The order of the low levels of two electrons on charges 3/2, 3/2, 3/2 and 1/2 (regular tetrahedron, R = 1.5 bohr)

Two electrons move in the continuum around fixed point charges: X(1), X(2), X(3) and X(4) form a regular tetrahedron of edge R, where R = 1.5. In atomic units Ĥ = h₁ + h₂ + 1/r₁₂, with h = −∇²/2 − (3/2)/r_X(1) − (3/2)/r_X(2) − (3/2)/r_X(3) − (1/2)/r_X(4). Energies omit the Coulomb energy among the centres, 3·(3/4)/1.5 + 3·(9/4)/1.5 = 6. The point group is C3v, with X(1) at (0.43, 0.75, −0.12), X(2) at (0.43, −0.75, −0.12), X(3) at (−0.87, 0, −0.12) and X(4) at (0, 0, 1.10). Levels are numbered 1¹A₁, 2¹A₁, … in each sector. How much of their order can be proved?

Bounds are rounded outwards (lower ones down, upper ones up). Gaps come from the printed numbers.

The states of h below −0.62 are counted by the eigenvalues above 1 of its Birman–Schwinger kernel. Expanding that in 1540 Sturmians, with a bound on the rest, shows that eigenvalue number 30 is at most 0.947, so there are only 29: 10×a₁ + 9×e + a₂. Gaussian orbitals |i⟩ approximate those, and 2×a₁ + 2×e more allow for correlation. Bounds on their residuals prove h ≥ Σ eᵢ|i⟩⟨i| − 0.62(1 − P), where P projects on all 35. These are the main ones used below, with their radius about the centre of charge, their mean inverse distance from each kind of centre (which shows where they sit) and their e:

orbital | √⟨r²⟩ | ⟨1/r_X(1)⟩ | ⟨1/r_X(4)⟩ | e
1a₁ | 1.03 | 1.09 | 0.78 | −3.967
1e | 1.35 | 1.01 | 0.63 | −2.774
2a₁ | 1.61 | 0.67 | 0.97 | −2.195
3a₁ | 2.40 | 0.53 | 0.47 | −1.654
2e | 2.2 | 0.58 | 0.48 | −1.450
4a₁ | 2.3 | 0.52 | 0.60 | −1.349
3e | 2.5 | 0.48 | 0.50 | −1.304

Without repulsion a configuration has its bare energy, the sum of its e. A state with an electron outside P is only known to lie above −3.967 − 0.62 = −4.587, a ceiling on every bound from these orbitals. Bazley's projection restores part of the repulsion: by Cauchy–Schwarz, 1/r₁₂ is at least the operator that is (Q r₁₂ Q)⁻¹ on a set Q of configurations and 0 elsewhere, so that replacement lowers every level. Here Q holds all 1225 products, and the true Ĥ in the same space gives upper bounds (50 s). Each gap is relative to the level's distance below the one-electron ion at −3.966.

level | leading configuration (uncertified) | its bare energy | lower | upper | gap
1¹A₁ | (1a₁)² 97% | −3.967 − 3.967 = −7.934 | −7.090 | −7.037 | 1.7%
1³E | 1a₁ 1e 99% | −3.967 − 2.774 = −6.741 | −6.148 | −6.125 | 1.1%
1¹E | 1a₁ 1e 93% | −3.967 − 2.774 = −6.741 | −5.907 | −5.822 | 4.6%
1³A₁ | 1a₁ 2a₁ 98% | −3.967 − 2.195 = −6.162 | −5.606 | −5.584 | 1.4%
2¹A₁ | 1a₁ 2a₁ 94% | −3.967 − 2.195 = −6.162 | −5.500 | −5.446 | 3.6%
2³A₁ | 1a₁ 3a₁ 97% | −3.967 − 1.654 = −5.621 | −5.186 | −5.173 | 1.1%
3¹A₁ | 1a₁ 3a₁ 91% | −3.967 − 1.654 = −5.621 | −5.132 | −5.097 | 3.1%
2¹E | 1a₁ 2e 62% | −3.967 − 1.450 = −5.417 | −5.015 | −4.998 | 1.6%
1³A₂ | (1e)² 99% | −2.774 − 2.774 = −5.548 | −4.983 | −4.954 | 2.9%
2³E | 1a₁ 2e 92% | −3.967 − 1.450 = −5.417 | −4.957 | −4.938 | 2.0%
4¹A₁ | 1a₁ 4a₁ 79% | −3.967 − 1.349 = −5.316 | −4.894 | −4.867 | 3.0%
3³A₁ | 1a₁ 4a₁ 93% | −3.967 − 1.349 = −5.316 | −4.874 | −4.853 | 2.4%
3¹E | 1a₁ 3e 89% | −3.967 − 1.304 = −5.271 | −4.852 | −4.834 | 2.1%
3³E | 1a₁ 3e 89% | −3.967 − 1.304 = −5.271 | −4.851 | −4.834 | 2.0%

The same calculation puts every other level at −4.825 or above, so exactly 4·1 + 3·2 + 4·3 + 3·6 = 40 states lie lower, counting each level's spin and spatial degeneracy. The proved order is 1¹A₁ < 1³E < 1¹E < 1³A₁ < 2¹A₁ < 2³A₁ < 3¹A₁ < 2¹E < {1³A₂, 2³E} < {4¹A₁, 3³A₁} < {3¹E, 3³E}, with overlapping enclosures in braces. Repulsion puts 2¹E below 1³A₂, although 1a₁ 2e starts 0.131 above (1e)².

Separate Temple–Lehmann bounds with correlated Gaussians narrow 1¹A₁ to [−7.0444454, −7.0444347], 1³E to [−6.1282694, −6.1282011] and 1¹E to [−5.838289, −5.838095].

Where one configuration makes up at least half of both a triplet and a singlet of the same symmetry, the best of these enclosures test Hund's rule. The means are those of the pure configuration in each spin:

configuration | levels | ⟨r₁₂⟩ | ⟨1/r₁₂⟩ | singlet − triplet | lower level
1a₁ 1e | 1³E, 1¹E | 1.80, 1.31 | 0.630, 1.02 | [0.2899121, 0.2901744] | triplet
1a₁ 2a₁ | 1³A₁, 2¹A₁ | 1.93, 1.64 | 0.598, 0.782 | [0.084, 0.160] | triplet
1a₁ 3a₁ | 2³A₁, 3¹A₁ | 2.45, 2.39 | 0.471, 0.579 | [0.041, 0.089] | triplet
1a₁ 2e | 2³E, 2¹E | 2.30, 2.27 | 0.512, 0.569 | [−0.077, −0.041] | singlet
1a₁ 4a₁ | 3³A₁, 4¹A₁ | 2.38, 2.35 | 0.493, 0.533 | [−0.041, 0.007] | undecided
1a₁ 3e | 3³E, 3¹E | 2.50, 2.48 | 0.468, 0.499 | [−0.018, 0.017] | undecided